24 strictly correlated electrons in an exponential cloud with an exponential core

In continuous three-dimensional space, 24 electrons have a density ρ that is the sum of a part ∝ exp(−2r), holding 8, and a part ∝ exp(−r), holding 16. Pairs at distance d repel with w = 1/d. V is the least mean repulsion of any plan, a joint distribution of the 24 positions with density ρ.

Bounds on V are rounded outwards (lower ones down, upper ones up), and percentages come from the printed numbers unless stated otherwise. Each ⟨1/r⟩_k is rounded up.

A simple plan puts electron k in the k-th concentric shell of unit charge, in a random direction. By Newton's theorem it sees the inner ones as central charges, so V ≤ Σ(k − 1)⟨1/r⟩_k ≤ 1·1.61 + 2·1.26 + 3·1.06 + 4·0.923 + 5·0.823 + 6·0.744 + 7·0.678 + 8·0.622 + 9·0.574 + 10·0.531 + 11·0.492 + 12·0.457 + 13·0.425 + 14·0.395 + 15·0.367 + 16·0.340 + 17·0.314 + 18·0.289 + 19·0.265 + 20·0.240 + 21·0.214 + 22·0.184 + 23·0.141 ≤ 104.9.

Upper bounds. The mean number N(r) within r is 1, 2, … at r = 0.530, 0.721, 0.877, 1.02, 1.15, 1.28, 1.41, 1.54, 1.68, 1.82, 1.96, 2.11, 2.27, 2.45, 2.63, 2.84, 3.06, 3.32, 3.62, 3.97, 4.41, 5.01, 5.99. Cut ρ into 2400 thin shells of equal weight, deal them into 100 equally likely configurations, optimize each one's angles and rotate it at random. Placing electrons at N(r) = t, 1 + t, 2 + t, … for 0 < t < 1 gives V ≤ 94.575, the zigzag t, 2 − t, 2 + t, 4 − t, 4 + t, … gives 94.482, and annealing the deal gives 94.452 (13 s).

Lower bounds. Suppose w ≥ g = u(r) + u(r′) + Σ_{l≤L} K_l(r, r′) P_l(cos θ) at all radii and mutual angles θ, where each kernel K_l is positive semidefinite. Summed over all pairs and self-pairs, its term is a sum of squared multipole moments, which average at least those of ρ (zero for l > 0). So V ≥ 23∫ρu + ½∬ρρK₀ − ½Σ∫ρK_l(r, r). A semidefinite program finds g in 22 radial splines, and interval arithmetic checks it everywhere, lowering it slightly where needed. Gaps to the best plan are relative to its repulsion:
L | unknowns | V ≥ | gap | time | g at r = r′ = 2.1
0 | 253 | 69.135 | 27% | 6 s | 0.238
1 | 506 | 88.721 | 6.1% | 11 s | 0.336 + 0.147 cos θ
2 | 759 | 92.532 | 2.0% | 21 s | 0.367 + 0.196 cos θ + 0.067 P₂
3 | 1012 | 94.038 | 0.44% | 22 s | 0.387 + 0.232 cos θ + 0.110 P₂ + 0.038 P₃
4 | 1265 | 94.322 | 0.14% | 24 s | 0.397 + 0.253 cos θ + 0.137 P₂ + 0.060 P₃ + 0.016 P₄
6 | 1771 | 94.363 | 0.094% | 31 s | 0.401 + 0.262 cos θ + 0.149 P₂ + 0.071 P₃ + 0.026 P₄ + 0.006 P₅
8 | 2277 | 94.367 | 0.090% | 47 s | 0.401 + 0.262 cos θ + 0.149 P₂ + 0.071 P₃ + 0.025 P₄ + 0.006 P₅
Terms of g under 0.0005 in size are left out.

So 94.367 ≤ V ≤ 94.452. What follows is uncertified. In the best plan, multipole fluctuations account for 4% of the unrounded gap (l = 1), 6% (l = 2), 5% (l = 3), 6% (l = 4), 5% (l = 5), 2% (l = 6) and 2% (l = 7). The rest is any other l, w − g on the plan's pairs, and discretization.

The bound's derivative approximates the Kantorovich potential v = δV/δρ; a trap −v would balance the repulsion. The last three columns are averages over the best plan, for an electron at r and for the count within r:
r | N(r) | ρ | v − v(8.1) | r² × outward force | distance to nearest neighbour | count's variance
0.28 | 0.20 | 1.9 | 10.4 | 0.12 | 0.96 | 0.2
0.43 | 0.61 | 1.5 | 10.2 | 0.40 | 0.94 | 0.2
0.9 | 3.16 | 0.68 | 8.89 | 2.45 | 1.1 | 0.5
1.2 | 5.37 | 0.42 | 7.98 | 4.33 | 1.1 | 0.6
1.6 | 8.43 | 0.23 | 6.83 | 7.00 | 1.3 | 0.4
1.9 | 10.59 | 0.15 | 6.05 | 8.93 | 1.5 | 0.5
2.3 | 13.16 | 0.089 | 5.14 | 11.24 | 1.7 | 0.8
2.8 | 15.83 | 0.048 | 4.17 | 13.68 | 2.0 | 0.3
3.4 | 18.29 | 0.024 | 3.24 | 15.92 | 2.4 | 0.6
4.3 | 20.77 | 0.0091 | 2.19 | 18.19 | 3.0 | 0.7
6.7 | 23.41 | 0.00079 | 0.552 | 20.93 | 4.7 | 0.2
8.1 | 23.80 | 0.00019 | 0 | 21.55 | 6.0 | 0.2

How closely the rounded series for g follow w at r = r′ = 2.1:
θ | w | L = 1 | L = 2 | L = 4 | L = 8
15° | 1.824 | 0.478 | 0.617 | 0.824 | 0.866
30° | 0.920 | 0.463 | 0.579 | 0.722 | 0.743
45° | 0.622 | 0.440 | 0.522 | 0.593 | 0.599
60° | 0.476 | 0.410 | 0.457 | 0.476 | 0.476
75° | 0.391 | 0.374 | 0.391 | 0.389 | 0.390
90° | 0.337 | 0.336 | 0.334 | 0.335 | 0.336
105° | 0.300 | 0.298 | 0.290 | 0.300 | 0.300
120° | 0.275 | 0.263 | 0.261 | 0.275 | 0.275
150° | 0.246 | 0.209 | 0.239 | 0.244 | 0.246
180° | 0.238 | 0.189 | 0.238 | 0.237 | 0.236

Each program's dual is a relaxed pair distribution. In any plan 24 + 2⟨Σ_{i<j} P_l(cos θ)⟩ is a mean square, but these distributions need to keep it nonnegative only for l ≤ L:
l | L = 1 | L = 2 | L = 4 | L = 8 | plan
1 | 0.3 | 0.1 | 0.1 | 0.1 | 0.1
2 | −244 | 1.2 | 1.1 | 0.9 | 1.5
3 | 58 | −240 | 2.4 | 2.9 | 1.9
4 | 217 | 202 | 9 | 9 | 8
5 | −17 | 8 | −60 | 12 | 14
6 | −124 | 175 | 123 | 66 | 69